Density-matrix bounds for H₂NPH⁺ as the P–N bond stretches, (6e, 6o)

The model geometry is planar Cs, with these bond lengths in Å: P–N 1.61; N–H1 1.02; N–H2 1.02; P–H3 1.42. Angles: H1–N–P 120°, H2–N–P 126°, H3–P–N 95°. Dihedral: H1–N–P–H3 180°. From there P–N is set to r = 1.4, 1.61, 1.9, 2.3, 2.7 and 3.2 Å, the pieces moving rigidly. At each point H is the Coulomb Hamiltonian of 6 electrons in the 6 natural orbitals of a ¹A′ CASSCF/cc-pVDZ solution, with 9 inner orbitals (8 a′, 1 a″) kept full. This finite model is defined by its integrals in double precision, and its lower bounds say nothing about the continuum.

Orbitals at 1.61 Å (Cs labels; main atomic weights):
1 (a′): σ(P–N, P–H3); P 3p 45%, H3 1s 22%, N 2p 22%
2 (a′): σ(P–N, P–H3); P 3p 35%, N 2p 28%, H3 1s 24%
3 (a″): π(P–N); N 2p 72%, P 3p 27%
4 (a″): π*(P–N); P 3p 63%, N 2p 27%, non-valence 10%
5 (a′): σ*(P–N, P–H3); P 3p 36%, H3 1s 19%, P 3s 16%
6 (a′): σ*(P–N, P–H3); P 3p 51%, H3 1s 31%

E(r) is H's lowest singlet eigenvalue, in millihartree (mEh) from −396.657 hartree. The correlation energy will mean its depth below the restricted Hartree–Fock solution of H that is reached from Φ, the closed-shell determinant of these orbitals with most weight in that state. How do the lower bounds hold up along this path, and do MP2 or coupled cluster fall below them?

Energy bounds are rounded outwards (lower ones down, upper ones up), and MP2, CCSD and CCSD(T) energies towards E. The bounds' gaps, and the percentages that follow, come from the printed numbers.

⟨H⟩ is linear in the one- and two-electron density matrices (the moments), so its minimum under conditions that every state obeys is a lower bound, here certified in interval arithmetic. The minimizing moments are called the optimum. With annihilators a, occupations n = a†a and their total N, ⟨B†B⟩ ≥ 0 for any linear combination B of monomials aa (D), a†a† (Q) or a†a (G). For aaa (T1) or a†aa (T2), the three-electron terms cancel in ⟨B†B + BB†⟩ ≥ 0. The moments are spin-invariant, and obey the sum rules ⟨X(N − 6)⟩ = ⟨XS_z⟩ = 0 for X = 1 or a†a.

Full CI gives the trial state Ψ (¹A′), which is numerically exact, so the gaps below are the lower bounds' own slack.
r | natural occupations | weight of Φ | correlation energy | E ≤
1.4 Å | 1.99 1.98 1.96 0.03 0.02 0.01 | 0.96 | 60.2 | −11.277
1.61 Å | 1.98 1.97 1.94 0.06 0.02 0.02 | 0.95 | 74.3 | −74.178
1.9 Å | 1.98 1.96 1.86 0.14 0.04 0.02 | 0.90 | 101 | −45.006
2.3 Å | 1.98 1.94 1.55 0.45 0.07 0.02 | 0.74 | 157 | 22.379
2.7 Å | 1.97 1.94 1.24 0.76 0.06 0.02 | 0.59 | 200 | 65.576
3.2 Å | 1.97 1.97 1.09 0.91 0.03 0.02 | 0.53 | 211 | 99.541

Lower bounds, with each gap as a share of the correlation energy:
r | DQ | DQG | DQG+T1 | DQG+T1+T2
1.4 Å | −117.5 (176%) | −13.35 (3.4%) | −11.752 (0.79%) | −11.317 (0.066%)
1.61 Å | −221.9 (199%) | −77.23 (4.1%) | −75.064 (1.2%) | −74.288 (0.15%)
1.9 Å | −271 (224%) | −50.58 (5.5%) | −47.11 (2.1%) | −45.363 (0.35%)
2.3 Å | −299 (205%) | 13.50 (5.7%) | 18.81 (2.3%) | 21.781 (0.38%)
2.7 Å | −283 (174%) | 58.20 (3.7%) | 63.29 (1.1%) | 65.382 (0.097%)
3.2 Å | −319 (198%) | 95.57 (1.9%) | 99.285 (0.12%) | 99.528 (0.0062%)
mean seconds | 0.04 | 0.07 | 0.1 | 0.6

Next is the DQG optimum, uncertified. An eigenvalue is the least value of a condition's mean square over B with coefficients of norm 1 (– if above −10⁻⁵).
r | DQG gap | largest difference from Ψ's occupations | T1 eigenvalue | T2 eigenvalue | gap closed by T1
1.4 Å | 2.073 | 0.0024 | −0.0020 | −0.0033 | 77%
1.61 Å | 3.052 | 0.0052 | −0.0029 | −0.0047 | 71%
1.9 Å | 5.574 | 0.013 | −0.0064 | −0.010 | 62%
2.3 Å | 8.879 | 0.017 | −0.015 | −0.021 | 60%
2.7 Å | 7.376 | 0.036 | −0.013 | −0.020 | 69%
3.2 Å | 3.971 | 0.035 | −0.0088 | −0.012 | 94%

At 1.61 Å, Ψ has the leading weights |222000⟩ 0.948, |220200⟩ 0.023, |112011⟩ 0.0057 (digits are occupations of that point's natural orbitals, in order). The DQG optimum violates T1, for example on orbitals 2 [σ(P–N, P–H3)] and 5, 6 [σ*(P–N, P–H3)]. Take B₁ = a₅↓a₅↑a₂↑, B₂ = a₆↓a₆↑a₂↑ and B₃ = a₆↓a₅↑a₂↑ (braces are anticommutators).
rounded mean of | Ψ | DQG
{B₁†, B₁} = n₂↑n₅↑n₅↓ + (1−n₂↑)(1−n₅↑)(1−n₅↓) = 1 − n₂↑ − n₅↑ − n₅↓ + n₂↑n₅↑ + n₂↑n₅↓ + n₅↑n₅↓ | 0.0076 | 0.0086
{B₂†, B₂} = n₂↑n₆↑n₆↓ + (1−n₂↑)(1−n₆↑)(1−n₆↓) | 0.0062 | 0.0039
{B₃†, B₃} = n₂↑n₅↑n₆↓ + (1−n₂↑)(1−n₅↑)(1−n₆↓) | 0.0047 | 0.0030
{B₁†, B₂} = [n₂↑ + (1−n₂↑)]a†₅↑a†₅↓a₆↓a₆↑ = a†₅↑a†₅↓a₆↓a₆↑ | 0.0039 | 0.0052
{B₁†, B₃} = [n₂↑n₅↑ − (1−n₂↑)(1−n₅↑)]a†₅↓a₆↓ = −(1 − n₂↑ − n₅↑)a†₅↓a₆↓ | 0.0007 | 0.0001
{B₂†, B₃} = [n₂↑n₆↓ − (1−n₂↑)(1−n₆↓)]a†₆↑a₅↑ = −(1 − n₂↑ − n₆↓)a†₆↑a₅↑ | −0.0030 | −0.0031
For B = B₁ − 2B₂ − B₃, the last column gives ⟨B†B + BB†⟩ = 0.0086 + 4×0.0039 + 0.0030 − 4×0.0052 − 2×0.0001 − 4×0.0031 = −0.0062, against 0.0081 in Ψ. Alone, this 3×3 block gives E ≥ −77.19, closing 1.3% of the gap.

That optimum also violates T2, for example on orbitals 1, 2 [σ(P–N, P–H3)] and 5, 6 [σ*(P–N, P–H3)]. Take B₁ = a†₆↓a₅↑a₂↑, B₂ = a†₆↓a₅↑a₁↑ and B₃ = a†₅↓a₆↑a₂↑, with {B₂†, B₃} = 0.
rounded mean of | Ψ | DQG
{B₁†, B₁} = n₂↑n₅↑(1−n₆↓) + (1−n₂↑)(1−n₅↑)n₆↓ = n₆↓ + n₂↑n₅↑ − n₂↑n₆↓ − n₅↑n₆↓ | 0.0083 | 0.0096
{B₂†, B₂} = n₁↑n₅↑(1−n₆↓) + (1−n₁↑)(1−n₅↑)n₆↓ | 0.0066 | 0.0043
{B₃†, B₃} = n₂↑(1−n₅↓)n₆↑ + (1−n₂↑)n₅↓(1−n₆↑) | 0.0045 | 0.0036
{B₁†, B₂} = [n₅↑(1−n₆↓) − (1−n₅↑)n₆↓]a†₂↑a₁↑ = (n₅↑ − n₆↓)a†₂↑a₁↑ | −0.0045 | −0.0047
{B₁†, B₃} = −[n₂↑ + (1−n₂↑)]a†₅↑a†₅↓a₆↓a₆↑ = −a†₅↑a†₅↓a₆↓a₆↑ | −0.0039 | −0.0052
For B = B₁ + B₂ + B₃, the last column gives ⟨B†B + BB†⟩ = 0.0096 + 0.0043 + 0.0036 − 2×0.0047 − 2×0.0052 = −0.0023, against 0.0026 in Ψ. Alone, this 3×3 block gives E ≥ −77.20, closing 1.0% of the gap.

At 2.3 Å, where the DQG gap is largest in mEh, Ψ has the leading weights |222000⟩ 0.740, |220200⟩ 0.204, |211110⟩ 0.021. The DQG optimum violates T1, for example on orbitals 2 [σ(P–N)], 3 [π(P–N)], 4 [π*(P–N)] and 5 [σ*(P–N)]. Take B₁ = a₄↓a₃↑a₂↑ and B₂ = a₅↑a₂↓a₂↑.
rounded mean of | Ψ | DQG
{B₁†, B₁} = n₂↑n₃↑n₄↓ + (1−n₂↑)(1−n₃↑)(1−n₄↓) = 1 − n₂↑ − n₃↑ − n₄↓ + n₂↑n₃↑ + n₂↑n₄↓ + n₃↑n₄↓ | 0.001 | 0.000
{B₂†, B₂} = n₂↑n₂↓n₅↑ + (1−n₂↑)(1−n₂↓)(1−n₅↑) | 0.001 | −0.001
{B₁†, B₂} = [n₂↑ + (1−n₂↑)]a†₃↑a†₄↓a₅↑a₂↓ = a†₃↑a†₄↓a₅↑a₂↓ | 0.001 | 0.006
The last column's −0.001 for B₂ is already impossible, and the cross term makes it worse. For B = B₁ − B₂, ⟨B†B + BB†⟩ = 0.000 − 0.001 − 2×0.006 = −0.013, against 0.000 in Ψ. Alone, this 2×2 block gives E ≥ 14.05, closing 6.2% of the gap.

That optimum also violates T2, for example on orbitals 2 [σ(P–N)], 3 [π(P–N)], 4 [π*(P–N)] and 5 [σ*(P–N)]. Take B₁ = a†₂↓a₃↑a₂↑ and B₂ = a†₄↓a₅↑a₂↑.
rounded mean of | Ψ | DQG
{B₁†, B₁} = n₂↑(1−n₂↓)n₃↑ + (1−n₂↑)n₂↓(1−n₃↑) = n₂↓ − n₂↑n₂↓ + n₂↑n₃↑ − n₂↓n₃↑ | 0.002 | 0.002
{B₂†, B₂} = n₂↑(1−n₄↓)n₅↑ + (1−n₂↑)n₄↓(1−n₅↑) | 0.001 | −0.002
{B₁†, B₂} = [n₂↑ + (1−n₂↑)]a†₃↑a†₄↓a₅↑a₂↓ = a†₃↑a†₄↓a₅↑a₂↓ | 0.001 | 0.006
The last column's −0.002 for B₂ is already impossible, and the cross term makes it worse. For B = B₁ − B₂, ⟨B†B + BB†⟩ = 0.002 − 0.002 − 2×0.006 = −0.012, against 0.001 in Ψ. Alone, this 2×2 block gives E ≥ 13.88, closing 4.3% of the gap.

At 3.2 Å, Ψ has the leading weights |222000⟩ 0.529, |220200⟩ 0.443, |202020⟩ 0.0047. The DQG optimum violates T2, for example on orbitals 2 [on N], 3 [π(P–N)] and 4 [π*(P–N)]. Take B₁ = a†₂↓a₄↓a₄↑, B₂ = a†₂↓a₃↓a₃↑ and B₃ = a†₂↓a₄↓a₃↑.
rounded mean of | Ψ | DQG
{B₁†, B₁} = (1−n₂↓)n₄↑n₄↓ + n₂↓(1−n₄↑)(1−n₄↓) = n₂↓ − n₂↓n₄↑ − n₂↓n₄↓ + n₄↑n₄↓ | 0.5405 | 0.5595
{B₂†, B₂} = (1−n₂↓)n₃↑n₃↓ + n₂↓(1−n₃↑)(1−n₃↓) | 0.4542 | 0.4336
{B₃†, B₃} = (1−n₂↓)n₃↑n₄↓ + n₂↓(1−n₃↑)(1−n₄↓) | 0.0005 | 0.0003
{B₁†, B₂} = [(1−n₂↓) + n₂↓]a†₄↑a†₄↓a₃↓a₃↑ = a†₄↑a†₄↓a₃↓a₃↑ | −0.4954 | −0.4921
{B₁†, B₃} = [(1−n₂↓)n₄↓ − n₂↓(1−n₄↓)]a†₄↑a₃↑ = −(n₂↓ − n₄↓)a†₄↑a₃↑ | 0.0004 | −0.0101
{B₂†, B₃} = [(1−n₂↓)n₃↑ − n₂↓(1−n₃↑)]a†₃↓a₄↓ = −(n₂↓ − n₃↑)a†₃↓a₄↓ | −0.0004 | 0.0007
For B = B₁ + B₂ + 2B₃, the last column gives ⟨B†B + BB†⟩ = 0.5595 + 0.4336 + 4×0.0003 − 2×0.4921 − 4×0.0101 + 4×0.0007 = −0.0275, against 0.0059 in Ψ. Alone, this 3×3 block, the better of two tried, gives E ≥ 95.86, closing 7.3% of the gap.

MP2, CCSD (iterated from the CISD amplitudes) and CCSD(T) are floating-point values for the same H, on the restricted Hartree–Fock solution that Φ relaxes to. A value below a lower bound is marked with the first rung that shows it. Unmarked values lie above E.
r | HOMO–LUMO gap (hartree) | MP2 | CCSD | CCSD(T)
1.4 Å | 0.90 | 3.1 | −11.136 | −11.198
1.61 Å | 0.70 | −57.1 | −73.70 | −73.95
1.9 Å | 0.48 | −22.5 | −42.7 | −44.39
2.3 Å | 0.30 | 56.5 | 27.4 | 18.1 < DQG+T1
2.7 Å | 0.22 | 113.8 | 66.25 | 61.8 < DQG+T1
3.2 Å | 0.17 | 166.1 | 100.29 | 82.2 < DQG
CCSD(T) is below this H's exact energy at 2.3 Å, 2.7 Å and 3.2 Å, at 3.2 Å by at least 99.528 − 82.2 = 17.328 mEh (8.2% of the correlation energy).

One point's lower bound and another's upper bound enclose E(3.2 Å) − E(1.61 Å), which the trial energies put at 173.719.
conditions | at least | at most | width over that
DQG | 95.57 − (−74.178) = 169.748 | 99.541 − (−77.23) = 176.771 | 4.0%
DQG+T1 | 99.285 − (−74.178) = 173.463 | 99.541 − (−75.064) = 174.605 | 0.66%
DQG+T1+T2 | 99.528 − (−74.178) = 173.706 | 99.541 − (−74.288) = 173.829 | 0.071%
DQG proves that 1.61 Å is the lowest of these points in this orbital space, whereas DQ cannot rule out 1.4 Å, 1.9 Å, 2.3 Å, 2.7 Å or 3.2 Å.